Heat-bath dynamics of sequences of 4 letters with forbidden neighbours

Each site of an infinite chain holds one of a, b, c, d. There may be no string ad, bc, cb, cd, da, dc or dd. All allowed configurations have equal weight. At rate 1 each site is redrawn given all the others. Bound the generator's gap Δ in equilibrium.

All bounds are rounded outwards (lower ones down, upper ones up). The percentage width comes from the printed bounds, as does the percentage after “at least”, which is rounded down.

Minus the generator is H = Σhᵢ, with projectors hᵢ = 1 − (conditional average over site i). In each context, with a dot for that site, the odds of a:b:c:d are
1:1:1:0 in a·a
1:1:0:0 in a·b b·a
1:0:1:0 in a·c c·a c·c
1:1:0:1 in b·b
Elsewhere its value is forced.
The moves connect all fillings of 3 or more sites, so only constants are invariant.

H² is H plus anticommutators, and only nearby ones can be negative. They obey {hᵢ,hⱼ} ≥ −c(hᵢ + hⱼ), with c the largest canonical correlation below 1 between the two sites, given the rest. The leading cases, one for each nonzero value:
context | joint weights | c²
a··a | [[1,1,1,0], [1,1,0,0], [1,0,1,0], [0,0,0,0]] | (36x − 1)(4x − 1) = 0, x = 1/4
a··c | [[1,0,1,0], [1,0,0,0], [1,0,1,0], [0,0,0,0]] | 1/6
So c ≤ 1/2: H² ≥ (1 − 2c)H just fails.

The transfer matrix on a, b, c, d is [[1,1,1,0], [1,1,0,1], [1,0,1,0], [0,1,0,0]]. From x(x³ − 3x² + 3) = 0 its top eigenvalue is 2.532, with eigenvector (1, 0.8794, 0.6527, 0.3473). Unrounded, these give P(aa) = 0.170, P(ab) = 0.150, P(ac) = 0.111, P(ba) = 0.150, P(bb) = 0.132, P(bd) = 0.0520, P(ca) = 0.111, P(cc) = 0.0725, P(db) = 0.0520, which add up to 1 before rounding.

Upper bounds. A test function Σₓe^(ikx)uₓ gives Δ ≤ f/S, its Dirichlet form over its variance, per site. Below, [w] is 1 where the string w occurs and 0 elsewhere. For u = [b] − [c] at k = 0, f sums probability × rate × |change|² over one direction of each move that contributes: (d→b) 0.0520 × 1/3 × 1; a(b→a)a 0.0672 × 1/3 × 1; a(b→a)b 0.0591 × 1/2 × 1; a(c→a)a 0.0672 × 1/3 × 1; a(c→a)c 0.0439 × 1/2 × 1; a(c→b)a 0.0672 × 1/3 × 4; b(b→a)a 0.0591 × 1/2 × 1; b(b→a)b 0.0520 × 1/3 × 1; c(c→a) 0.0725 × 1/2 × 1. S is the Fourier sum of the covariances at all distances, and both come from unrounded values. The best few distinct bounds from each length of string, with k the best multiple of π/2 or π/3 for each u:
u | mean | covariance at distance 0, 1, … | k | S | f | Δ ≤
[b] | 0.333 | 0.222, 0.0205, 0.0449 | 0 | 0.4176 | 0.1386 | 0.332
[c] | 0.184 | 0.150, 0.0388, 0.0236 | 0 | 0.325 | 0.103 | 0.317
[b] − [c] | 0.150 | 0.495, 0.182, 0.114 | 0 | 1.325 | 0.2864 | 0.217
[c] − [d] | 0.132 | 0.218, 0.0552, 0.0481 | 0 | 0.514 | 0.138 | 0.269
[ac] | 0.111 | 0.0988, −0.0123, 0.00498 | 0 | 0.0912 | 0.0591 | 0.649
[bd] | 0.0520 | 0.0493, −0.00270, 0.00541 | π | 0.0665 | 0.0347 | 0.522
Optimizing u on 2, 3, 4, 5 sites (5, 14, 35, 89 parameters, 0.05 s) gives Δ ≤ 0.1630, 0.1580, 0.1573, 0.1572 at k = 0.

Lower bounds. Let εₘ be the least nonzero level of m consecutive terms with the worst fixed boundary. Terms more than 1 apart commute, so their products are ≥ 0, and ‖h‖ ≤ 1. Squaring the block and adding its translates, as Knabe did, then gives Δ ≥ (mεₘ − 1)/(m − 1). Gosset and Mozgunov's weights j(m + 1 − j) on the terms give (28/27)(ε₆ − 3/28) at m = 6. A semidefinite program also finds a γ for which H² − γH splits into positive m-term pieces and positive distant products, so Δ ≥ γ.
m | largest matrix | εₘ ≥ | that boundary | Knabe | Gosset–Mozgunov | unknowns in the program | γ | seconds
2 | 7 | 1/2 | a…a | none | none | 11 | none | 0.03
3 | 18 | 0.3339 | a…a | 0.000850 | 0.0470 | 106 | 0.0922 | 0.08
4 | 45 | 0.2722 | a…a | 0.0296 | 0.0859 | 777 | 0.145 | 0.5
5 | 114 | 0.2364 | a…a | 0.0455 | 0.102 | 5241 | 0.1546 | 35
6 | 288 | 0.2170 | a…a | 0.0604 | 0.113 | – | not run | 0.2

So 0.1546 ≤ Δ ≤ 0.1572, a width of 1.7% of the upper bound. The level ε₆ exceeds Δ by at least 38%.